Weighted clusters for a compass–Heisenberg-type model on the bilayer kagome lattice, K = (1, 1, 1), J = −0.1

Spins 1/2 with Pauli matrices σ = (X, Y, Z) sit on the infinite bilayer kagome lattice. Its 2D cell has six sites (A1 to A6), and A2(0,−1) is A2 shifted by (0,−1) cells. Each cell's 15 bonds form three symmetry classes:
class 1, K₁ = 1: x-bonds A1–A2(0,−1), A1–A3(1,−1), A2–A3(1,0), A4–A5, A4–A6, A5–A6 (in a layer, making triangles)
class 2, K₂ = 1: y-bonds A1–A2, A1–A3, A2–A3; z-bonds A4–A5(0,−1), A4–A6(1,−1), A5–A6(1,0) (in a layer, making triangles)
class 3, K₃ = 1: x-bonds A1–A4, A2–A5, A3–A6 (rungs, making dimers)
H = Σ K σᵞᵢσᵞⱼ + J Σ σᵢ·σⱼ counts each bond once, with J = −0.1. Here γ is the bond's own axis. Bound the ground-state energy per site, e.

Bounds are rounded outwards (lower ones down, upper ones up). Unless stated otherwise, gaps and percentages come from the printed numbers.

Let k₁, k₂, k₃ be the means of ⟨σᵞσᵞ⟩ over each class and c₁, c₂, c₃ those of ⟨σ·σ⟩ over each class. Then e = k₁ + k₂ + 0.5 k₃ − 0.1 c₁ − 0.1 c₂ − 0.05 c₃. A symmetry that permutes the bonds' axes permutes X, Y and Z with them, by a rotation that includes time reversal if the permutation is odd. One bond is diagonal in Bell states, with levels −0.7, −1.1, 0.9, 0.9. Term by term, e ≥ −(5/2) × 1.1 = −2.7500.

Any state bounds e from above. These repeat a unit along the given cell vectors, perhaps with commuting or disjoint gates on top, so that interval arithmetic can evaluate them on the infinite lattice.
optimized unit | repeated by | e ≤
twelve unentangled spins | (1,0) (1,−2) | −0.7266
twelve spins with 30 commuting gates exp(−iθSᶻSᶻ), one a bond, in local axes | (1,0) (1,−2) | −0.8367
one 12-site cluster | (1,0) (1,−2) | −0.8289
one 12-site cluster joined by four 3-site gates | (1,0) (1,−2) | −0.8635

For Anderson's cluster bound, spread one cell's total couplings, 6 for k₁, 6 for k₂, 3 for k₃, −0.6 for c₁, −0.6 for c₂ and −0.3 for c₃, over the matching terms in a cluster, to make an operator W. Averaged over its symmetry copies, ⟨W⟩ = 6e in the ground state, so e ≥ λ/6 for its lowest eigenvalue λ. The weights can be tuned, and other terms added with weights that cancel over equivalent places, since neither changes that average. These are five of 36 clusters tried with tuned weights, each the best trade-off of bound and simplicity in its size range, except IV, picked as a weaker contrast:
I, a class-2 triangle with three of its nine neighbours: A1, A2, A3, A4, A5, A6
II, A1 with its five neighbours and two further sites: A1, A4, A2(0,−1), A3(1,−1), A2, A3, A5(0,−1), A6(1,−1)
III, a class-3 bond with its eight neighbours: A1, A4, A2, A3, A5(0,−1), A6(1,−1), A5, A6, A2(0,−1), A3(1,−1)
IV, a class-1 bond with its seven neighbours and two further sites: A1, A2(0,−1), A3(1,−1), A3, A3(0,−1), A2, A1(0,−1), A4, A5(0,−1), A1(−1,0), A2(−1,0)
V, A1 with its five neighbours and six further sites: A1, A4, A2(0,−1), A3(1,−1), A2, A3, A5(0,−1), A6(1,−1), A5, A6, A3(0,−1), A2(1,−1)

The table has certified lower bounds on e, with the number of free weights in brackets. The gap is from a row's best bound to the best trial state's energy, relative to that energy's magnitude, 0.8635.
cluster | sites | bonds by class | equal weights | tuned weights | added pair terms | added four-site terms | gap | seconds
I | 6 | 3+3+3 | −1.0339 | none free | −1.0023 (1) | none free | 16% | 0.2
II | 8 | 3+6+3 | −1.0574 | −0.9816 (10) | −0.9471 (32) | not run | 9.7% | 0.5
III | 10 | 6+6+5 | −0.9557 | −0.9402 (6) | −0.9235 (18) | not run | 6.9% | 0.7
IV | 11 | 5+8+2 | −1.3264 | −1.0277 (12) | −0.9498 (59) | not run | 10% | 8
V | 12 | 6+8+5 | −1.0499 | −0.9393 (18) | −0.9205 (78) | not run | 6.6% | 20
On V, tuned weights close 59% of the gap from −1.0499 and added pair terms 10%. The 10 sites of III beat the 11 of IV by 0.0263.

Number the sites of III from 1 to 10. Each row's terms share its weight evenly.
for | terms | equal weight | mean in a ground state of that W | tuned weight
k₁ | 1–9, 1–10, 2–7, 2–8 | 4 | −0.467 | 4.31
k₁ | 7–8, 9–10 | 2 | −0.051 | 1.69
k₂ | 1–3, 1–4, 2–5, 2–6 | 4 | −0.155 | 4.375
k₂ | 3–4, 5–6 | 2 | −0.600 | 1.625
k₃ | 1–2 | 0.6 | −0.397 | 1.147
k₃ | 3–7, 4–8, 5–9, 6–10 | 2.4 | −0.429 | 1.853
c₁ | 1–9, 1–10, 2–7, 2–8 | −0.4 | 0.621 | −0.446
c₁ | 7–8, 9–10 | −0.2 | 0.828 | −0.154
c₂ | 1–3, 1–4, 2–5, 2–6 | −0.4 | 0.084 | −0.569
c₂ | 3–4, 5–6 | −0.2 | 0.828 | −0.031
c₃ | 1–2 | −0.06 | −0.012 | −0.111
c₃ | 3–7, 4–8, 5–9, 6–10 | −0.24 | 0.282 | −0.189
Equal weights let k₂ be −0.600 on 3–4 but −0.155 on the equivalent 1–3. Tuning gives these two terms the weights 0.81 and 1.1, and both means become −0.284 in a mixture of the tuned W's lowest states. With these rounded weights, interval Cholesky factorization proves W ≥ −5.6419, so e ≥ −0.9404. The table's −0.9402 comes from a separate certificate, with the weights tuned to seven decimals.

That optimum still tells apart operators that the lattice makes equivalent. Added terms equalize the sets (a), (b) and (c) in turn, each the best of up to four tried, using six of the twelve further free weights.
set | added terms | mean just before its turn | weight
(a) | X₁X₅, X₁X₆, X₂X₃, X₂X₄ | 0.139 | −0.848
(a) | X₁X₇, X₁X₈, X₂X₉, X₂X₁₀ | 0.272 | 0.959
(a) | X₃X₈, X₄X₇, X₆X₉, X₅X₁₀ | 0.256 | −0.111
(b) | Y₁Y₅, Y₁Y₆, Z₂Z₃, Z₂Z₄ | 0.188 | 0.127
(b) | Y₂Y₉, Y₂Y₁₀, Z₁Z₇, Z₁Z₈ | 0.107 | −0.25
(b) | Y₆Y₉, Y₅Y₁₀, Z₃Z₈, Z₄Z₇ | 0.200 | 0.123
(c) | Y₂Y₃, Y₂Y₄, Z₁Z₅, Z₁Z₆ | −0.086 | −0.063
(c) | Y₁Y₇, Y₁Y₈, Z₂Z₉, Z₂Z₁₀ | −0.037 | 0.142
(c) | Y₃Y₈, Y₄Y₇, Z₆Z₉, Z₅Z₁₀ | −0.123 | −0.079
The twelve earlier weights are now 4.526, 1.474, 4.624, 1.376, 2.057, 0.943, −0.549, −0.051, −0.573, −0.027, −0.116, −0.184. With this rounding, W ≥ −5.5476, so e ≥ −0.9246, a gain of 0.0158. With unrounded weights, the three steps bring 76%, 18% and 6% of the gain. The table's −0.9235 comes from a separate certificate, with all 18 free weights tuned to seven decimals.

The best lower bound is the table's entry for V with added pair terms, whose certificate isn't printed. So −0.9205 ≤ e ≤ −0.8635, which is 0.1369 to 0.1939 below the unentangled state's −0.7266.
uncertified mean | optimum of cluster V | best trial state | difference × coefficient in e
k₁ | −0.3201 | −0.3080 | 0.0121
k₂ | −0.2769 | −0.2012 | 0.0757
k₃ | −0.6339 | −0.8527 | −0.1094
c₁ | 0.1908 | −0.1856 | 0.0376
c₂ | −0.1433 | −0.4497 | 0.0306
c₃ | 0.0359 | −0.1693 | 0.0103
The last column adds up to 0.0569, which differs from cluster V's gap of 0.0570 owing to rounding.

Retuning cluster III, without added terms, at other values of J gives these bounds, beside some of its uncertified means:
J | e ≥ | c₁ | c₂ | c₃
−0.7 | −1.8938 | 0.84 | 0.84 | 0.48
−0.5 | −1.5243 | 0.79 | 0.78 | 0.41
−0.3 | −1.1885 | 0.73 | 0.67 | 0.32
0.1 | −1.2185 | −0.66 | −0.73 | −1.81
0.3 | −1.7040 | −0.73 | −0.77 | −2.00
0.7 | −2.7220 | −0.77 | −0.78 | −2.05
Used as a trial state at another J, the original ground state has energy e + (c₁ + c₂ + 0.5 c₃)(J + 0.1), which can't be below that row's bound. Since e ≤ −0.8635, J = 0.1 gives c₁ + c₂ + 0.5 c₃ ≥ (−1.2185 + 0.8635)/0.2 ≥ −1.775 and J = −0.3 gives c₁ + c₂ + 0.5 c₃ ≤ (−1.1885 + 0.8635)/(−0.2) ≤ 1.625.